An entropy bound for a polygonal well

(a) A particle in the plane has H = −∇² + N² (ħ²/2m = 1), where N = max[−2x − 2y, 3x + y, x + 3y, −2x]. Enclose its lowest energy E₀.
(b) As in (a), with N = max[−2x − 2y, 4x + y, x + 3y, −2x].
(c) As in (a), with N = max[−2x − 2y, 6x + y, x + 3y, −2x].

Bounds are rounded outwards (lower ones down, upper ones up). Percentage gaps come from the rounded numbers as printed.

(a) Cut the polygon N ≤ 1 into triangles from the origin. The polygon's sides are
  −2x − 2y = 1 from (−1/2, 0) to (3/4, −5/4): area 5/16, |∇N|² = 8
  3x + y = 1 from (3/4, −5/4) to (1/4, 1/4): area 1/4, |∇N|² = 10
  x + 3y = 1 from (1/4, 1/4) to (−1/2, 1/2): area 1/8, |∇N|² = 10
  −2x = 1 from (−1/2, 1/2) to (−1/2, 0): area 1/8, |∇N|² = 4
So its area is A = 5/16 + 1/4 + 1/8 + 1/8 = 13/16, and |∇N|² has the mean μ = (5/2 + 5/2 + 5/4 + 1/2)/(13/16) = 108/13.

The logarithmic Sobolev inequality and Gibbs's principle give βE₀ ≥ 2 + ln(πβ/Z) for every β > 0, where Z = ∫exp(−βN²) = A/β. The best β makes the right side 2. The logarithmic Sobolev bound is E₀ ≥ 2√(π/A) = 2√(16π/13) = 8√13·√π/13 > 3.93.

The state exp(−aN²/2) has the energy μa + 1/a. The best width of the trial state gives E₀ ≤ 2√μ = 2√(108/13) = 12√39/13 < 5.77.

So 3.93 ≤ E₀ ≤ 5.77, a gap of 32% of the upper bound. A grid gives about 4.51 (uncertified).

(b) The polygon's sides are
  −2x − 2y = 1 from (−1/2, 0) to (1/2, −1): area 1/4, |∇N|² = 8
  4x + y = 1 from (1/2, −1) to (2/11, 3/11): area 7/44, |∇N|² = 17
  x + 3y = 1 from (2/11, 3/11) to (−1/2, 1/2): area 5/44, |∇N|² = 10
  −2x = 1 from (−1/2, 1/2) to (−1/2, 0): area 1/8, |∇N|² = 4
So its area is A = 1/4 + 7/44 + 5/44 + 1/8 = 57/88, and |∇N|² has the mean μ = (2 + 119/44 + 25/22 + 1/2)/(57/88) = 186/19.

The logarithmic Sobolev bound is E₀ ≥ 2√(π/A) = 2√(88π/57) = 4√1254·√π/57 > 4.40.

The best width of the trial state gives E₀ ≤ 2√μ = 2√(186/19) = 2√3534/19 < 6.26.

So 4.40 ≤ E₀ ≤ 6.26, a gap of 30% of the upper bound. A grid gives about 4.94 (uncertified).

(c) The polygon's sides are
  −2x − 2y = 1 from (−1/2, 0) to (3/10, −4/5): area 1/5, |∇N|² = 8
  6x + y = 1 from (3/10, −4/5) to (2/17, 5/17): area 31/340, |∇N|² = 37
  x + 3y = 1 from (2/17, 5/17) to (−1/2, 1/2): area 7/68, |∇N|² = 10
  −2x = 1 from (−1/2, 1/2) to (−1/2, 0): area 1/8, |∇N|² = 4
So its area is A = 1/5 + 31/340 + 7/68 + 1/8 = 353/680, and |∇N|² has the mean μ = (8/5 + 1147/340 + 35/34 + 1/2)/(353/680) = 4422/353.

The logarithmic Sobolev bound is E₀ ≥ 2√(π/A) = 2√(680π/353) = 4√60010·√π/353 > 4.92.

The best width of the trial state gives E₀ ≤ 2√μ = 2√(4422/353) = 2√1560966/353 < 7.08.

So 4.92 ≤ E₀ ≤ 7.08, a gap of 31% of the upper bound. A grid gives about 5.47 (uncertified).